Torsional levels of 3-fluorophenol

Let φ be the C(on the substituted side)–C–O–H dihedral angle of 3-fluorophenol (SMILES Oc1cccc(F)c1). In cm⁻¹, on 2π-periodic functions,

H = −F d²/dφ² + V, F = 21.1, V = 644 + 17 cos φ − 649 cos 2φ + 4 cos 3φ + 26 cos 4φ.

V was fitted to MP2/def2-TZVP energies along a relaxed scan (rms error under 0.5 cm⁻¹ before rounding), and F to the inverse reduced moment of inertia; the rounded numbers define H. Let E₀ < E₁ < … be the levels whose states are even in φ. Bound the ground level E₀ and the spacings above it, and find what they prove about the shape of 3-fluorophenol. All claims are about this model, not about experiment.

Bounds, including derived ones, the tabulated min U and any figure marked "at least", are rounded outwards (lower ones down, upper ones up). Percentages come from the printed numbers.

Between 0° and 180°, V peaks at 90° (1319.0). The well at 0° has V = 42.00 and V″ = 2127.0, so its harmonic quantum is √(2·21.1·2127.0) = 299.60 and its harmonic ground level 191.80. The well at 180° has V = 0.00 and V″ = 2233.0, so its harmonic quantum is √(2·21.1·2233.0) = 306.97 and its harmonic ground level 153.49.

For any S(φ), Barta's inequality with exp S gives E₀ ≥ min U, where U = V − 21.1(S″ + S′²). A cosine series S makes U a polynomial in cos φ, whose minimum is checked by Sturm's theorem.

S = −cos φ gives U ≈ 633 − 4 cos φ − 638 cos 2φ + 4 cos 3φ + 26 cos 4φ, with the minima 21 at 0° and 21 at 180°.

S = −1.1 cos φ + 1.45 cos 2φ gives a U with the minima 141.17 at 0° and 140.61 at 165°.

S = −3.7197 cos φ + 1.5306 cos 2φ + 0.30272 cos 3φ gives a U with the minima 150.183 at 0°, 150.186 at 154° and 150.182 at 180°.

cosines in S | best min U found | distance to the upper bound 150.593454, relative to the zero-point energy 151 | time
1 | 20.9 | 86% | 60 ms
2 | 140.6 | 6.6% | 100 ms
3 | 150.18 | 0.27% | 200 ms
4 | 150.562 | 0.021% | 200 ms
6 | 150.5888 | 0.0031% | 500 ms
8 | 150.59330 | 0.00010% | 1.2 s

Excited levels need another argument. Keep cos mφ for m ≤ M. Within the omitted waves H ≥ 21.1m², and only the first 4 of them couple back, so a finite matrix bounds every level from below. That floor passes E₁ only from m ≈ √(189.2/21.1) = 3.0. The upper ends are Ritz values, and the results after this table use M = 16.

M | E₀ | E₁ | time
4 | [123, 163] | [171, 203] | 5 ms
8 | [150.586, 150.610] | [189.157, 189.175] | 7 ms
12 | [150.593453, 150.593454] | [189.162409, 189.162411] | 10 ms
16 | [150.593453, 150.593454] | [189.162409, 189.162410] | 10 ms

In this table Barta's bound with 4 cosines is passed at M = 8. The lowest harmonic level, 153.49, is too high by at least 2.8.

With E₁ in [189.162409, 189.162410], the spacing E₁ − E₀ is 38.568 to 38.569. The same truncation works in the other sector, where the bounds are subtracted before rounding. Among sin mφ, the lowest level is 294.22 to 294.23 above E₀. E₀ is about 1168.4 below the lowest peak, at 90°.

Which levels belong to the well at 0°? A Ritz vector's residual, over the certified distance to the neighbouring levels, bounds the error in any probability (Davis–Kahan), here by 3×10⁻⁶. The weights from 0° to 90°, with its symmetric images, are:

level | energy | weight
E₀ | [150.593453, 150.593454] | ≤ 0.001
E₁ | [189.162409, 189.162410] | ≥ 0.999

So E₁ is the first of these levels to lie mostly in that range, and it is below the well's rim, 1319.0. That conformer of 3-fluorophenol is 38.568 to 38.569 cm⁻¹ above the ground level. Against the well at 180°, the minima alone would say 42.00, and the harmonic levels 38.31.

Gaps and ratios use the printed bounds unless stated. Intermediate decimals and uncertified values are each rounded from full precision.